Spin conditions in density-matrix bounds: the formylperoxy radical (OOCHO), (7e, 5o)

The model geometry is planar Cs, with these bond lengths in Å: O1–O2 1.30; C–O2 1.40; C–O3 1.18; C–H 1.10. Angles: O3–C–O2 125°, O1–O2–C 114°, H–C–O2 106°. Dihedral: O3–C–O2–O1 0°. H is the Coulomb Hamiltonian of 7 electrons in the 5 natural orbitals of a ²A″ CASSCF/cc-pVDZ solution, with 12 inner orbitals (12 a′) kept full. This finite model is defined by its integrals in double precision, and its lower bounds say nothing about the continuum.

Orbitals (Cs labels; main atomic weights):
1 (a″): π(O1–O2, C–O2); O2 2p 85%, O1 2p 10%
2 (a′): nonbonding; O3 2s 40%, O3 2p 38%
3 (a″): π(C–O3); O3 2p 65%, C 2p 33%
4 (a″): O1 2pπ
5 (a″): π*(C–O3); C 2p 59%, O3 2p 33%

The determinant Φ with occupations |22210⟩ and unpaired spins up lies at −262.9196 hartree. E is H's lowest doublet eigenvalue, in millihartree (mEh) from there, and −E will be called the correlation energy. How much does each way of imposing the spin tighten the lower bound, and can the bounds order the doublet and the quartet of this H?

Energy bounds are rounded outwards (lower ones down, upper ones up). The gaps and percentages that follow come from the printed numbers, and are rounded up where marked ≤.

⟨H⟩ is linear in the one- and two-electron density matrices (the moments), so its minimum under conditions that every state obeys is a lower bound, here certified in interval arithmetic. The minimizing moments are called the optimum. With annihilators a, occupations n = a†a and their total N, ⟨B†B⟩ ≥ 0 for any linear combination B of monomials aa (D), a†a† (Q) or a†a (G). For aaa (T1) or a†aa (T2), the three-electron terms cancel in ⟨B†B + BB†⟩ ≥ 0. T2′ is ⟨B†B + CC†⟩ ≥ 0, where C is of type a†aa and B adds single annihilators to it.

Full CI (24 ²A″ functions) gives a state Ψ with the leading weights |22210⟩ 0.967, |22012⟩ 0.030, |20212⟩ 0.0011, |22021⟩ 0.00076, |02221⟩ 0.00024, |22102⟩ 0.00024 and occupations 1.999, 1.998, 1.938, 1.001, 0.065. Ψ proves E ≤ −35.055 and is numerically exact, so a lower bound's gap to that is its own slack. The lowest quartet (⁴A″, led by |22111⟩ 0.991, |12211⟩ 0.0085) is at most 270.408.

With only ⟨X(N − 7)⟩ = 0, for X = 1 or a†a, every spin is admitted. ⟨X(S_z − 1/2)⟩ = 0 admits every S ≥ 1/2. ⟨S²⟩ = 3/4 can also be put on spin-averaged moments. One can also fix ⟨S²⟩ together with any S_z of the doublet. In the top component, S_z = 1/2, which is Ψ's and has 4 ↑ and 3 ↓ electrons, ⟨S₋S₊⟩ = 3/4 − 1/2×3/2 = 0, so ⟨XS₊⟩ = 0 as well.

Lower bounds on E, with gaps over the correlation energy:
imposed | moments | DQG | DQG+T1 | DQG+T1+T2′ | seconds | ⟨S²⟩ at DQG
no spin | 118 | −35.685 (1.8%) | −35.355 (0.86%) | −35.057 (≤ 0.0058%) | 0.05/0.07/0.2 | 0.73
S², averaged | 118 | −35.652 (1.7%) | −35.337 (0.80%) | −35.057 (≤ 0.0058%) | 0.04/0.05/0.2 | 0.75
S_z = 1/2 alone | 273 | −35.076 (0.060%) | −35.058 (0.0086%) | −35.056 (≤ 0.0029%) | 0.1/0.2/0.6 | 0.75
S², S_z = 1/2, S₊ | 273 | −35.072 (0.048%) | −35.057 (≤ 0.0058%) | −35.056 (≤ 0.0029%) | 0.1/0.2/0.6 | 0.75

The top component closes 97% of the averaged DQG gap.

Even in the top component, the DQG optimum violates T1, for example on orbitals 1 [π(O1–O2, C–O2)], 3 [π(C–O3)], 4 [O1 2pπ] and 5 [π*(C–O3)]. Take B₁ = a₄↑a₃↓a₁↓, B₂ = a₅↓a₅↑a₁↓ and B₃ = a₅↑a₄↓a₁↓ (braces are anticommutators).
rounded mean of | Ψ | DQG
{B₁†, B₁} = n₁↓n₃↓n₄↑ + (1−n₁↓)(1−n₃↓)(1−n₄↑) = 1 − n₁↓ − n₃↓ − n₄↑ + n₁↓n₃↓ + n₁↓n₄↑ + n₃↓n₄↑ | 0.968021 | 0.968028
{B₂†, B₂} = n₁↓n₅↑n₅↓ + (1−n₁↓)(1−n₅↑)(1−n₅↓) | 0.031508 | 0.031508
{B₃†, B₃} = n₁↓n₄↓n₅↑ + (1−n₁↓)(1−n₄↓)(1−n₅↑) | 0.000876 | 0.000837
{B₁†, B₂} = [n₁↓ + (1−n₁↓)]a†₃↓a†₄↑a₅↓a₅↑ = a†₃↓a†₄↑a₅↓a₅↑ | −0.015159 | −0.015198
{B₁†, B₃} = [n₁↓ + (1−n₁↓)]a†₃↓a†₄↑a₅↑a₄↓ = a†₃↓a†₄↑a₅↑a₄↓ | 0.009201 | 0.008814
{B₂†, B₃} = −[n₁↓n₅↑ − (1−n₁↓)(1−n₅↑)]a†₅↓a₄↓ = (1 − n₁↓ − n₅↑)a†₅↓a₄↓ | −0.005100 | −0.005101
For B = B₁ − 16B₂ − 100B₃, the last column gives ⟨B†B + BB†⟩ = 0.968028 + 256×0.031508 + 10000×0.000837 + 32×0.015198 − 200×0.008814 − 3200×0.005101 = −0.195588, against 0.118957 in Ψ. Alone, this 3×3 block gives E ≥ −35.069, closing 18% of the gap.

There too, the DQG optimum violates T2, for example on orbitals 1 [π(O1–O2, C–O2)], 4 [O1 2pπ] and 5 [π*(C–O3)]. Take B₁ = a†₁↑a₅↓a₄↓, B₂ = a†₄↑a₅↓a₄↓ and B₃ = a†₅↑a₄↓a₁↓.
rounded mean of | Ψ | DQG
{B₁†, B₁} = (1−n₁↑)n₄↓n₅↓ + n₁↑(1−n₄↓)(1−n₅↓) = n₁↑ − n₁↑n₄↓ − n₁↑n₅↓ + n₄↓n₅↓ | 0.96689 | 0.96691
{B₂†, B₂} = (1−n₄↑)n₄↓n₅↓ + n₄↑(1−n₄↓)(1−n₅↓) | 0.96686 | 0.96687
{B₃†, B₃} = n₁↓n₄↓(1−n₅↑) + (1−n₁↓)(1−n₄↓)n₅↑ | 0.00022 | 0.00016
{B₁†, B₂} = −[n₄↓n₅↓ − (1−n₄↓)(1−n₅↓)]a†₄↑a₁↑ = (1 − n₄↓ − n₅↓)a†₄↑a₁↑ | 0.00001 | 0.00000
{B₁†, B₃} = [n₄↓ + (1−n₄↓)]a†₅↑a†₅↓a₁↓a₁↑ = a†₅↑a†₅↓a₁↓a₁↑ | −0.01283 | −0.01278
{B₂†, B₃} = −[n₄↓ + (1−n₄↓)]a†₅↑a†₅↓a₄↑a₁↓ = −a†₅↑a†₅↓a₄↑a₁↓ | −0.00618 | −0.00601
For B = 2B₁ + B₂ + 118B₃, the last column gives ⟨B†B + BB†⟩ = 4×0.96691 + 0.96687 + 13924×0.00016 + 4×0.00000 − 472×0.01278 − 236×0.00601 = −0.38817, against 0.38350 in Ψ. Alone, this 3×3 block gives E ≥ −35.068, closing 24% of the gap.

With averaged moments, the DQG optimum violates T1, for example on orbitals 3 [π(C–O3)], 4 [O1 2pπ] and 5 [π*(C–O3)]. For B = a₅↑a₄↑a₃↓, {B†, B} = n₃↓n₄↑n₅↑ + (1−n₃↓)(1−n₄↑)(1−n₅↑) = 1 − n₃↓ − n₄↑ − n₅↑ + n₃↓n₄↑ + n₃↓n₅↑ + n₄↑n₅↑ has the mean 0.001 in the averaged Ψ, but −0.003 in that optimum.

The quartet is bounded with averaged moments and ⟨S²⟩ = 15/4. With the top component's bounds and the two trial energies, that encloses its height above the doublet.
conditions | quartet ≥ | at least | at most
DQG | 270.407 | 270.407 − (−35.055) = 305.462 | 270.408 − (−35.072) = 305.480
DQG+T1 | 270.407 | 270.407 − (−35.055) = 305.462 | 270.408 − (−35.057) = 305.465
DQG+T1+T2′ | 270.407 | 270.407 − (−35.055) = 305.462 | 270.408 − (−35.056) = 305.464
DQG proves that the doublet is the lower of the two in these orbitals, and the last rung pins the splitting to a width of 0.002, or 0.00065% of the trial energies' difference.